Quantum Max Cut on a graph with 7 vertices and 9 edges

On 7 qubits, hᵢⱼ = (1 − SWAPᵢⱼ)/2 projects on a singlet. Bound the top eigenvalue λ of Σ hᵢⱼ over the 9 edges 1–2, 1–4, 2–3, 2–4, 2–7, 3–4, 4–5, 5–6, 6–7.

Bounds are rounded outwards (lower ones down, upper ones up). Percentages come from the printed bounds, and the share of λ that the matching achieves is rounded down.

Any state's score bounds λ from below. A maximum cut, {1,3,5,7} | {2,4,6}, misses 2–4, and scores 8/2 as a product state. Singlets on the matching 2–7, 3–4, 5–6 leave 1/4 on the other edges, and score 3 + 6/4 = 4.5.

From above, a star of d edges has Σh ≤ (d+1)/2, so the positive parts of 2⟨h⟩ − 1 form a fractional matching. Its dual, yᵢ + yⱼ ≥ 1 with y = 1 on {2,4,6} (0 elsewhere), gives λ ≤ (9 + 3)/2 = 6.

Squares of Hermitian operators are nonnegative, and expand by h² = h and {hᵢⱼ, hᵢₖ} = (hᵢⱼ + hᵢₖ − hⱼₖ)/2. Images are under the 4 symmetries generated by (2 4)(5 7) and (1 3).
  (4 − 2(h₁₂ + h₂₃ + h₂₇) − h₂₄)² = 16 − 7(h₁₂ + h₂₃ + h₂₇) − 4h₂₄ − 2(h₁₃ + h₁₇ + h₃₇) − (h₁₄ + h₃₄ + h₄₇), weight 6, 2 images
  (3 − 2(h₅₆ + h₆₇))² = 9 − 6(h₅₆ + h₆₇) − 2h₅₇, weight 7
  (3 − 2(h₂₇ + h₆₇))² = 9 − 6(h₂₇ + h₆₇) − 2h₂₆, weight 1, 2 images
The weighted sum is ≥ 0, with constant 2×6×16 + 7×9 + 2×9 = 273. Dropping non-edges, each coefficient of −h should reach 48:
  1–2, 1–4, 2–3, 3–4: 6×7 + 6×1 = 48
  2–4: 2×6×4 = 48
  2–7, 4–5: 6×7 + 6 = 48
  5–6, 6–7: 7×6 + 6 = 48
So λ ≤ 273/48 = 5.6875.

Diagonalization certifies 5.38269 ≤ λ ≤ 5.38270. Measured from the lower end, the stars are 11% off and these squares 5.7%. At level k of a hierarchy, a semidefinite program finds the best sum of squares of degree-k polynomials in Paulis or swaps:
  Pauli level 1 (10 moments): λ ≤ 7.5001, 39% off
  swap level 1 (47 moments): λ ≤ 5.4304, 0.89% off
  Pauli level 2 (47 moments): λ ≤ 5.3867, 0.074% off
  swap level 2 (81 moments, 0.4 s): λ ≤ 5.38270, <0.001% off

Uncertified ⟨h⟩ at swap level 1 (in brackets, the top eigenstate), for one edge of each symmetry class: 0.66 (0.66) on 1–2, 0.06 (0.05) on 2–4, 0.64 (0.63) on 2–7, 0.72 (0.71) on 5–6.

Total spin 7/2 scores 0. For each lower total spin S, the top eigenvalue, and its bound from swap level 1 with ⟨hS²⟩ = S(S+1)⟨h⟩ imposed:
  S = 5/2, irrep [6,1], dimension 7 − 1 = 6: x/2 ≈ 2.651, where x² − 7x + 9 = 0; bound 2.652
  S = 3/2, irrep [5,2], dimension 21 − 7 = 14: 4.398; bound 4.465
  S = 1/2, irrep [4,3], dimension 35 − 21 = 14: 5.383; bound 5.424
Only S = 1/2 has a bound reaching λ.

By the printed squares alone, the matching achieves 4.5/5.6875 ≥ 79.1% of λ.